Free energy of the six-state Potts antiferromagnet on the simple cubic lattice

The infinite simple cubic lattice has a site at each integer (x,y,z). Bonds join sites that differ by (1,0,0), (0,1,0) or (0,0,1). Each site has one of the colours a, b, c, d, e, f, and δᵢⱼ is 1 for equal colours and 0 otherwise. The Boltzmann weight has a factor (2/5)^δᵢⱼ for each bond. Z sums these weights on a box of N sites with free boundaries. Bound p = lim (ln Z)/N, which is −βf per site.

Bounds are rounded outwards (lower ones down, upper ones up). Gaps and percentages come from the printed numbers, unless stated otherwise.

The best product state found is uniform. By Gibbs–Bogoliubov, p is at least any state's entropy plus its mean log weight, here ln 6 + (1/2) ln(2/5), so p ≥ 1.3336.

Order the sites by z, then y, then x, and write the weight as a product of one factor W per site, which depends on that site and on a few earlier ones, its shield. Summing over the last site turns its W into a number R(shield), and so on backwards, so each site multiplies Z by between min R and max R. Moving a positive factor from some sites in one W to their translates in another leaves p unchanged, and can make R more even. Site 0 is the origin, and its shield is the first k of 1, 2, … = (−1,0,0), (0,−1,0), (0,0,−1), (1,−1,0), (0,1,−1), (1,0,−1), (1,1,−1), (2,−1,0). Shield states are listed up to permuting the colours.

With nothing moved, only the sites that interact with site 0 matter.
W = (2/5)^(δ₀₁ + δ₀₂ + δ₀₃), so R(aaa) = 8/125 + 5 = 633/125, R(aab) = R(aba) = R(abb) = 4/25 + 2/5 + 4 = 114/25, R(abc) = 3×2/5 + 3 = 21/5.
Hence 21/5 ≤ e^p ≤ 633/125, and 1.435 ≤ p ≤ 1.623.

At k = 4, move factors from 1,2 to 0,4.
W = (2/5)^(δ₀₁ + δ₀₂ + δ₀₃) · (10/9)^(δ₀₄ − δ₁₂), so R(aaaa) = 1141/250, R(aaab) = 2911/625, R(aaba) = 4/25 + 9/25 + 4×9/10 = 103/25, R(aabb) = 518/125, R(aabc) = 1051/250, R(abaa) = R(abbb) = 206/45, R(abab) = R(abba) = 1036/225, R(abac) = R(abbc) = 4/25 + 2/5 + 10/9 + 3 = 1051/225, R(abca) = R(abcb) = R(abcc) = 191/45, R(abcd) = 194/45.
Hence 103/25 ≤ e^p ≤ 1051/225, and 1.415 ≤ p ≤ 1.542.

Next, arbitrary moved factors are optimized for each side separately, the lower one by a local search. The upper bound is then the Markov entropy decomposition, which replaces the entropy per site by that of a site given its shield. Gaps are relative to Δ = p − 1.3336, the gain over uniformly random states, which is 0.138 at the midpoint of the best bounds.
k | shield states | p ≥ | p ≤ | gap/Δ | time
3 | 5 | 1.435 | 1.623 | 136% | 0.07 s
4 | 15 | 1.442 | 1.541 | 72% | 0.09 s
5 | 52 | 1.449 | 1.540 | 66% | 0.1 s
6 | 203 | 1.456 | 1.488 | 23% | 0.2 s
7 | 876 | 1.456 | 1.487 | 22% | 0.8 s
8 | 4,111 | 1.456 | 1.487 | 22% | 5 s

Adding (1,0,−1) at k = 6 divides the gap by 2.8, while adding (2,−1,0) at k = 8 doesn't change it to the digits shown. The Bethe approximation, 1.4757, is not excluded by the bounds. At k = 6, the upper bound is 1.623 with nothing moved, no better with one-site factors, 1.492 with pairs and 1.488 with triples, as with all factors. Leaving one site that doesn't interact with site 0 out of the k = 6 shield raises the unrounded upper bound by these shares of Δ: (1,−1,0) 38%, (0,1,−1) 37%, (1,0,−1) 37%.

The local distribution that attains the k = 8 upper bound has, uncertified, ⟨δᵢⱼ⟩ = 0.065, against 0.167 in the product state. With the weight (2/5)^(δᵢⱼ) changed to w^(δᵢⱼ), w = 3/10 gives p ≤ 1.440 and w = 8/15 gives p ≤ 1.553. As p is convex in ln w, with slope 3⟨δᵢⱼ⟩, chords to p ≥ 1.456 prove 0.018 ≤ ⟨δᵢⱼ⟩ ≤ 0.113, averaged over bonds.